Four electrons in a harmonic trap with a barrier, in one dimension

Four electrons (ħ = m = 1) move in the continuum on the whole line, in the potential v(x) = 0.125x² + 2 exp(−x²). They have the softened Coulomb repulsion w(r) = 1/√(r² + 0.0625). E is the lowest singlet, and E′ the lowest triplet.

Bounds, including those on orbital energies and Onsager's cost, are rounded outwards (lower ones down, upper ones up). Gaps come from the printed numbers.

Cutting the line at ±8 with Neumann conditions can only lower E, and v ≥ 8.000 outside. With one, two, three or four electrons out there, their repulsion dropped and the rest bounded as below, the energy is at least 4.778 + 8.000 = 12.778, 2.265 + 2 × 8.000 = 18.265, 0.960 + 3 × 8.000 = 24.960 or 4 × 8.000 = 32.000. So a lower bound for |x| < 8 holds on the whole line, up to 12.778.

Inside the cuts, orbitals 1 to 6 have energies of at least 0.960, 1.022, 1.803, 2.024, 2.613, 2.996. Dropping w gives E ≥ 2 × 0.960 + 2 × 1.022 = 3.964.

Onsager: w is positive definite, so the four electrons with countercharges 0.5, 0.7, 0.7 and 0.5 at −3, −1.5, 1.5 and 3 have energy ≥ 0, self-terms included. In place of their repulsion, v gains 0.5w(|x + 3|) + 0.7w(|x + 1.5|) + 0.7w(|x − 1.5|) + 0.5w(|x − 3|), at a cost of ½(4 + 0.5² + 0.7² + 0.7² + 0.5²)w(0) + 0.7w(1.5) + 0.49w(3) + 0.7w(4.5) + 0.25w(6) ≤ 11.781. The new levels inside the cuts give E ≥ 2 × 3.078 + 2 × 3.203 − 11.781 = 0.781, worse than dropping w.

A preliminary trial state gives E ≤ 7.76. Bazley's inequality w ≥ P[P(w + c)⁻¹P]⁻¹P − c holds for any projection P and shift c > 0. If P keeps the orbital products with energy under the cutoff 7.76 + 6c, all others stay at or above 7.76, and a finite matrix gives the bound. Projected singly, the pairs in the orbitals (1,1,2,2), even or odd under exchange, would trade means for harmonic means:
pair | number | ⟨w⟩ | 1/⟨1/(w + 0.2)⟩ − 0.2
(1,1) even | 1 | 0.986 | 0.522
(1,2) odd | 3 | 0.990 − 0.694 ≈ 0.296 | 0.277
(1,2) even | 1 | 0.990 + 0.694 ≈ 1.684 | 1.167
(2,2) even | 1 | 1.014 | 0.498
First order is about 3.964 + 0.986 + 3 × 0.296 + 1.684 + 1.014 ≈ 8.536. The cutoff 8.96 keeps 162 singlets and gives 7.607. The best trial state's main configurations in the first eight orbitals have these uncertified weights.
orbitals | energy | in that matrix's lowest state | in the best trial state
(1,1,2,2) | 2 × 0.960 + 2 × 1.022 = 3.964 | 0.6377 | 0.5588
(1,1,2,4) | 2 × 0.960 + 1.022 + 2.024 = 4.966 | 0.0991 | 0.1046
(1,2,2,5) | 0.960 + 2 × 1.022 + 2.613 = 5.617 | 0.0648 | 0.0791
(1,1,2,6) | 2 × 0.960 + 1.022 + 2.996 = 5.938 | 0.0376 | 0.0477
(1,2,2,3) | 0.960 + 2 × 1.022 + 1.803 = 4.807 | 0.0489 | 0.0459
(1,2,3,4) | 0.960 + 1.022 + 1.803 + 2.024 = 5.809 | 0.0318 | 0.0393
(1,2,4,5) | 0.960 + 1.022 + 2.024 + 2.613 = 6.619 | 0.0101 | 0.0156
all others | – | 0.0700 | 0.1090

Rayleigh–Ritz with walls at ±8 gives upper bounds, and gaps are relative to w's effect, 3.75.
c | cutoff | Neumann states | lower | upper | gap | time
0.2 | 8.96 | 162 | 7.60 | 7.75 | 4.0% | 70 ms
0.5 | 10.76 | 408 | 7.647 | 7.721 | 2.0% | 0.14 s
1 | 13.76 | 1339 | 7.675 | 7.713 | 1.0% | 1.1 s
So 7.675 ≤ E ≤ 7.713. The trial state has ⟨Σw⟩ ≈ 2.96 and largest natural occupations 1.807, 1.801, 0.185, 0.166.

The same method encloses the other states.
state | bound without w (inside the cuts) | main orbitals and weight | lower | upper | minus E
lowest triplet | 4.745 | (1,1,2,3), 44% | 7.920 | 7.957 | [0.207, 0.282]
lowest quintet | 5.809 | (1,2,3,4), 84% | 8.2133 | 8.2188 | [0.5003, 0.5438]
The ratio of the quintet's excitation energy to the triplet's lies in [1.77, 2.63].

Other repulsions give:
w | E | E′ − E
0.1/√(r² + 0.0625) | [4.4096, 4.4150] | [0.7210, 0.7300]
0.25/√(r² + 0.0625) | [5.038, 5.060] | [0.608, 0.652]
0.5/√(r² + 0.0625) | [5.990, 6.052] | [0.431, 0.534]
1.5/√(r² + 0.0625) | [9.012, 9.058] | [0.081, 0.166]